The order of the low levels of BeLiHe⁷⁺ (line with spacings R and 3R/2, R = 0.8 bohr)

Two electrons move in the continuum around fixed nuclei: He, Be and Li lie on a line in that order, with spacings R and 3R/2, where R = 0.8. In atomic units Ĥ = h₁ + h₂ + 1/r₁₂, with h = −∇²/2 − 2/r_He − 4/r_Be − 3/r_Li. Energies omit the nuclear repulsion, 8/0.8 + 12/1.2 + 6/2 = 23. The point group is C∞v, of whose rotations about the z axis only multiples of 45° are used to sort the states. Levels are numbered 1¹Σ⁺, 2¹Σ⁺, … in each sector. How much of their order can be proved?

Bounds are rounded outwards (lower ones down, upper ones up). Gaps come from the printed numbers.

The states of h below −3.02 are counted by the eigenvalues above 1 of its Birman–Schwinger kernel. Expanding that in 1518 Sturmians, with a bound on the rest, shows that eigenvalue number 16 is at most 0.947, so there are only 15: 7×σ + 3×π + δ. Gaussian orbitals |i⟩ approximate those, and 3×σ + 2×π more allow for correlation. Bounds on their residuals prove h ≥ Σ eᵢ|i⟩⟨i| − 3.02(1 − P), where P projects on all 22. These are the main ones used below, with their radius about the centre of charge, their mean inverse distance from each kind of centre (which shows where they sit) and their e:

orbital | √⟨r²⟩ | ⟨1/r_He⟩ | ⟨1/r_Be⟩ | ⟨1/r_Li⟩ | e
1σ | 0.499 | 1.31 | 3.96 | 0.84 | −13.042
2σ | 1.02 | 0.66 | 1.00 | 2.86 | −8.889
3σ | 1.13 | 2.32 | 1.47 | 0.78 | −7.114
1π | 1.03 | 0.91 | 1.27 | 0.78 | −5.880
4σ | 1.3 | 0.73 | 1.22 | 1.04 | −4.950
2π | 1.4 | 0.74 | 0.81 | 0.90 | −4.202

Without repulsion a configuration has its bare energy, the sum of its e. A state with an electron outside P is only known to lie above −13.042 − 3.02 = −16.062, a ceiling on every bound from these orbitals. Bazley's projection restores part of the repulsion: by Cauchy–Schwarz, 1/r₁₂ is at least the operator that is (Q r₁₂ Q)⁻¹ on a set Q of configurations and 0 elsewhere, so that replacement lowers every level. Here Q holds all 484 products, and the true Ĥ in the same space gives upper bounds (7.6 s). Each gap is relative to the level's distance below the one-electron ion at −13.039.

level | leading configuration (uncertified) | its bare energy | lower | upper | gap
1¹Σ⁺ | (1σ)² 97% | −13.042 − 13.042 = −26.084 | −23.982 | −23.753 | 2.1%
1³Σ⁺ | 1σ 2σ over 99% | −13.042 − 8.889 = −21.931 | −21.075 | −21.053 | 0.27%
2¹Σ⁺ | 1σ 2σ 98% | −13.042 − 8.889 = −21.931 | −20.980 | −20.927 | 0.67%
2³Σ⁺ | 1σ 3σ 99% | −13.042 − 7.114 = −20.156 | −19.105 | −19.058 | 0.78%
3¹Σ⁺ | 1σ 3σ 97% | −13.042 − 7.114 = −20.156 | −18.859 | −18.727 | 2.3%
1³Π | 1σ 1π 98% | −13.042 − 5.880 = −18.922 | −17.900 | −17.865 | 0.73%
1¹Π | 1σ 1π 96% | −13.042 − 5.880 = −18.922 | −17.780 | −17.703 | 1.7%
3³Σ⁺ | 1σ 4σ 99% | −13.042 − 4.950 = −17.992 | −17.138 | −17.085 | 1.3%
4¹Σ⁺ | 1σ 4σ 93% | −13.042 − 4.950 = −17.992 | −17.040 | −16.915 | 3.2%
2³Π | 1σ 2π 99% | −13.042 − 4.202 = −17.244 | −16.512 | −16.463 | 1.4%
2¹Π | 1σ 2π 98% | −13.042 − 4.202 = −17.244 | −16.494 | −16.434 | 1.8%

The same calculation puts every other level at −16.389 or above, so exactly 4·1 + 2·2 + 3·3 + 2·6 = 29 states lie lower, counting each level's spin and spatial degeneracy. The proved order is 1¹Σ⁺ < 1³Σ⁺ < 2¹Σ⁺ < 2³Σ⁺ < 3¹Σ⁺ < 1³Π < 1¹Π < 3³Σ⁺ < 4¹Σ⁺ < {2³Π, 2¹Π}, with overlapping enclosures in braces.

Separate Temple–Lehmann bounds with correlated Gaussians narrow 1¹Σ⁺ to [−23.7682461, −23.7681732], 1³Σ⁺ to [−21.055707, −21.055512], 2¹Σ⁺ to [−20.93299, −20.93267], 3¹Σ⁺ to [−18.74533, −18.74445] and 1³Π to [−17.87047, −17.86929].

Where one configuration makes up at least half of both a triplet and a singlet of the same symmetry, the best of these enclosures test Hund's rule. The means are those of the pure configuration in each spin:

configuration | levels | ⟨r₁₂⟩ | ⟨1/r₁₂⟩ | singlet − triplet | lower level
1σ 2σ | 1³Σ⁺, 2¹Σ⁺ | 1.25, 1.19 | 0.891, 1.03 | [0.122522, 0.123037] | triplet
1σ 3σ | 2³Σ⁺, 3¹Σ⁺ | 1.04, 0.948 | 1.11, 1.47 | [0.31267, 0.36055] | triplet
1σ 1π | 1³Π, 1¹Π | 1.08, 0.988 | 1.09, 1.32 | [0.08929, 0.16747] | triplet
1σ 4σ | 3³Σ⁺, 4¹Σ⁺ | 1.28, 1.25 | 0.921, 1.13 | [0.045, 0.223] | triplet
1σ 2π | 2³Π, 2¹Π | 1.48, 1.47 | 0.787, 0.820 | [−0.031, 0.078] | undecided